Weighted cluster bounds for the Hubbard model on a chain with triangles and six sites per cell at n = 1

Spin-½ electrons move on an infinite one-dimensional lattice with sites A, B, C, D, E and F in each cell. Each cell's bonds, with the far end's cell offset in brackets, are of four types:
  α: A–C, A–D, C–F, D–F
  β: A–F
  γ: B–D, C–E
  δ: C–D(1)
Coordination numbers are 3 for A and F, 1 for B and E, and 4 for C and D.

  H = −Σ_bonds t T_ij + Σ_sites U d_i,

with T_ij = Σ_σ (c†_iσ c_jσ + h.c.), n_i = n_i↑ + n_i↓ and d_i = n_i↑ n_i↓. Here t = 1 and U = 4. There is n = 1 electron per site, and e is the ground-state energy per site. How well do clusters of 2 to 8 sites, and stars, bound e from below?

Bounds are rounded outwards (lower ones down, upper ones up), and levels are rounded down unless marked “about”. Unless stated otherwise, gaps and percentages come from the printed numbers.

Single bonds. Sharing each site's terms equally among its bonds writes H − μ Σ n_i, with μ = 2, as a sum of two-site operators h.
  α, 4 per cell (1 = A, 2 = C): h = −T_12 + (4/3) d_1 + d_2 − (2/3) n_1 − 0.5 n_2. With N = 0 to 4 electrons the lowest levels are 0, −7/12 − (1/12)√145 ≥ −1.5868, −8/3, −7/12 − (1/12)√145 ≥ −1.5868 and 0.
  β, 1 per cell (1 = A, 2 = F): h = −T_12 + (4/3)(d_1 + d_2) − (2/3)(n_1 + n_2). The levels are 0, −5/3, −2/3 − (2/3)√10 ≥ −2.7749, −5/3 and 0.
  γ, 2 per cell (1 = B, 2 = D): h = −T_12 + 4 d_1 + d_2 − 2 n_1 − 0.5 n_2. The levels are 0, −2.5, −1.25 − 0.25√89 ≥ −3.6085, −2.5 and 0.
  δ, 1 per cell (1 = C, 2 = D): h = −T_12 + (d_1 + d_2) − 0.5(n_1 + n_2). The levels are 0, −1.5, −0.5 − 0.5√17 ≥ −2.5616, −1.5 and 0.
A cell has ⟨Σ n_i⟩ = 6, so e ≥ [4 × (−2.6667) − 2.7749 + 2 × (−3.6085) − 2.5616 + 2 × 6]/6 ≥ −1.8701.

Stars. Give each site its own terms, with μ = 2, and half of each of its bonds. Its neighbours then enter through a single orbital 2, with hopping ½√(Σt²).
  A and F: Σt² = 3 × 1², so h = −√0.75 T_12 + 4 d_1 − 2 n_1, with lowest levels 0, −1 − 0.5√7 ≥ −2.3229, −3, −1 − 0.5√7 ≥ −2.3229 and 0 for N = 0 to 4.
  B and E: Σt² = 1², so h = −0.5 T_12 + 4 d_1 − 2 n_1, with lowest levels 0, −1 − 0.5√5 ≥ −2.1181, −1 − √2 ≥ −2.4143, −1 − 0.5√5 ≥ −2.1181 and 0 for N = 0 to 4.
  C and D: Σt² = 4 × 1², so h = −T_12 + 4 d_1 − 2 n_1, with lowest levels 0, −1 − √2 ≥ −2.4143, −1 − √5 ≥ −3.2361, −1 − √2 ≥ −2.4143 and 0 for N = 0 to 4.
So e ≥ [2 × (−3.0000) + 2 × (−2.4143) + 2 × (−3.2361) + 2 × 6]/6 ≥ −0.8835.

Upper bounds come from trial states. Uncorrelated sites, filled at random so as to minimize just the on-site terms, have energy 0. A Hartree–Fock state in a doubled cell (local spins up to 0.44, hardly any net spin) gives e ≤ −0.5111. Matrix-product states of bond dimension 16, 40 and 100 give e ≤ −0.6151, −0.6173 and −0.6174. A gap is the distance from a lower bound to −0.6174, relative to the energy 0.6174 gained over the uncorrelated sites.

Anderson's clusters. Averaging a ground state over the lattice's symmetries keeps its energy and gives equivalent terms equal means. The equivalent sites are A ~ F, B ~ E and C ~ D. So if a cluster operator h has the same total coefficient, for each type of term, as one cell of H − μ Σ n_i, then 6e − 6μ = ⟨h⟩, which is at least the lowest level λ of h over all sectors of particle number and Sᶻ. Each bound has its own best μ, and a cluster's means refer to a mixture of the lowest states of h with the right density. Several clusters (I, II, …) may share h, and then their λ add. In equal sharing, each of them counts once for every symmetric copy that it has per cell. The table gives the lower bound on e when each total is shared equally, and when the shares are optimized. Sites are named by position, so B1 is site B of cell 1.
row | sites | shape | bonds | largest sector | equal weights | optimized | gap | seconds
(a) | A0 C0 F0; C0 E0 D1 | triangle; path | 2α 1β; 1γ 1δ | 9 | −1.0657 | −1.0110 | 64% | 0.1
(b) | A0 B0 D0; C0 E0 D1; A0 C0 F0 | path; path; triangle | 1α 1γ; 1γ 1δ; 2α 1β | 9 | −1.0964 | −1.0070 | 63% | 0.2
(c) | A0 B0 D0 F0; A0 C0 F0 D1 | triangle, one dangling site; triangle, one dangling site | 2α 1β 1γ; 2α 1β 1δ | 36 | −0.8765 | −0.8619 | 40% | 0.2
(d) | A0 B0 D0 F0; C0 E0 B1 D1 | triangle, one dangling site; path | 2α 1β 1γ; 2γ 1δ | 36 | −0.9141 | −0.8993 | 46% | 0.1
(e) | A0 C0 E0 F0 D1 | triangle, two dangling sites | 2α 1β 1γ 1δ | 100 | −0.7800 | −0.6977 | 13% | 0.1
(f) | A0 C0 D0 E0 F0 D1 | two triangles, two dangling sites | 4α 1β 1γ 1δ | 400 | −0.7284 | −0.6377 | 3.3% | 0.5
(g) | A0 B0 C0 D0 E0 F0 D1 | two triangles, three dangling sites | 4α 1β 2γ 1δ | 1225 | −0.7071 | −0.6365 | 3.1% | 1
(h) | A0 C0 D0 E0 F0 A1 D1 F1 | three triangles, one dangling site | 6α 2β 1γ 1δ | 4900 | −0.7553 | −0.6370 | 3.2% | 6
(i) | C0 A1 B1 C1 D1 E1 F1 D2 | two triangles, four dangling sites | 4α 1β 2γ 2δ | 4900 | −0.6908 | −0.6289 | 1.9% | 4
With equal weights (h) loses to some smaller cluster. Optimized, (f) with 6 sites beats every equal-weight row. At equal size, optimized (i) beats (h) despite having fewer bonds.

Number the sites as listed, from 1. Row (a) has bonds α 12 23, β 13 in I and γ 12, δ 13 in II. Its optimized weights, at μ = 2.15, round to
  h on I = −4(T_12 + T_23)/2 − T_13 + 8(d_1 + d_3)/2 + 5.37 d_2 − 4.3(n_1 + n_3)/2 − 3.25 n_2.
  h on II = −2 T_12 − T_13 + 8 d_2 + 2.99 d_1 − 0.36 d_3 − 4.3 n_2 − 1.23 n_1 + 0.18 n_3.
With 0, 1, 2, … electrons the lowest levels are about 0.00, −6.03, −10.72, −10.980, −9.05, −6.11, −1.73 on I; 0.00, −5.32, −7.990, −7.985, −7.984, −5.08, −0.07 on II. The proved minima give e ≥ [−10.9804 − 7.9896 + 2.15 × 6]/6 ≥ −1.0117. A separate certificate, not shown, has less rounded coefficients, and its own minima over all particle numbers give −1.0110.

Row (e) has bonds α 12 24, β 14, γ 23, δ 25. Its optimized weights, at μ = 2.56, round to
  h = −4(T_12 + T_24)/2 − T_14 − 2 T_23 − T_25 + 8(d_1 + d_4)/2 + 8 d_3 + 8.17 d_2 − 0.17 d_5 − 5.12(n_1 + n_4)/2 − 5.12 n_3 − 5.24 n_2 + 0.12 n_5.
The levels are about 0.00, −8.30, −14.75, −18.48, −19.552, −19.546, −19.542, −18.78, −16.57, −12.61, −6.72. The proved minimum gives e ≥ [−19.5517 + 2.56 × 6]/6 ≥ −0.6987. A separate certificate with less rounded coefficients gives −0.6977.

Row (f) has bonds α 12 13 25 35, β 15, γ 24, δ 26. Its optimized weights, at μ = 2.47, round to
  h = −2.91(T_12 + T_25)/2 − 1.09(T_13 + T_35)/2 − T_15 − 2 T_24 − T_26 + 8(d_1 + d_5)/2 + 8 d_4 + 8.01 d_2 + 0.02 d_3 − 0.03 d_6 − 4.94(n_1 + n_5)/2 − 4.94 n_4 − 4.74 n_2 − 0.2 n_3.
The levels are about 0.00, −7.50, −13.29, −16.72, −18.52, −18.644, −18.646, −18.648, −18.54, −17.55, −15.16, −11.39, −5.64. The proved minimum gives e ≥ [−18.6479 + 2.47 × 6]/6 ≥ −0.6380. A separate certificate with less rounded coefficients gives −0.6377.

Row (i) has bonds α 24 25 47 57, β 27, γ 35 46, δ 15 48. In its certificate, at μ = 2.58, h is the sum over rows of the coefficient times the average of the operators.
operators | equal share | mean at equal shares (uncertified) | optimized coefficient, rounded
d_i on C and D, total 8:
  d_1, d_8 | 1/2 | 0.04 | −0.137
  d_4, d_5 | 1/2 | 0.15 | 8.137
n_i on C and D, total −5.16:
  n_1, n_8 | 1/2 | 1.02 | 0.044
  n_4, n_5 | 1/2 | 0.99 | −5.204
The terms that leave no choice add −4(T_24 + T_25 + T_47 + T_57)/4 − T_27 − 2(T_35 + T_46)/2 − (T_15 + T_48)/2 + 8(d_2 + d_7)/2 + 8(d_3 + d_6)/2 − 5.16(n_2 + n_7)/2 − 5.16(n_3 + n_6)/2.
The levels are about 0.00, −5.32, −10.04, −13.34, −16.14, −18.11, −19.17, −19.208, −19.253, −19.249, −19.254, −18.80, −17.42, −15.48, −13.34, −10.35, −6.96. The proved minimum gives e ≥ [−19.2540 + 2.58 × 6]/6 = −0.6290. A separate certificate with less rounded coefficients gives −0.6289. Equal weights let ⟨d_4⟩ exceed ⟨d_1⟩ by 0.11, and the optimum brings both to about 0.15.

Reweighting (i) gains 0.0619, or 84% of its gap at equal weights. By the unrounded bounds of separate runs, reweighting only d_i gives 22% of that gain and only n_i gives 1%.

The gap 0.0115 of (i) splits among the terms of H by the difference of their uncertified means:
term | coefficient per site | mean in the bound | in the best trial state | part of the gap
T_ij on α bonds | −2/3 | 0.47148 | 0.44266 | 0.01921
T_ij on β bonds | −1/6 | 1.34425 | 1.35750 | −0.00221
T_ij on γ bonds | −1/3 | 1.20140 | 1.28090 | −0.02650
T_ij on δ bonds | −1/6 | 0.82312 | 0.64727 | 0.02931
d_i on A and F | 4/3 | 0.07218 | 0.07225 | 0.00009
d_i on B and E | 4/3 | 0.11030 | 0.11131 | 0.00135
d_i on C and D | 4/3 | 0.15287 | 0.14553 | −0.00979
These approximate parts add up to 0.01146.

Result: −0.6289 ≤ e ≤ −0.6174, a gap of 1.9%. The lower bound comes from the separate certificate for row (i). The best mean-field energy found, −0.5111, is too high by 0.1063 to 0.1178.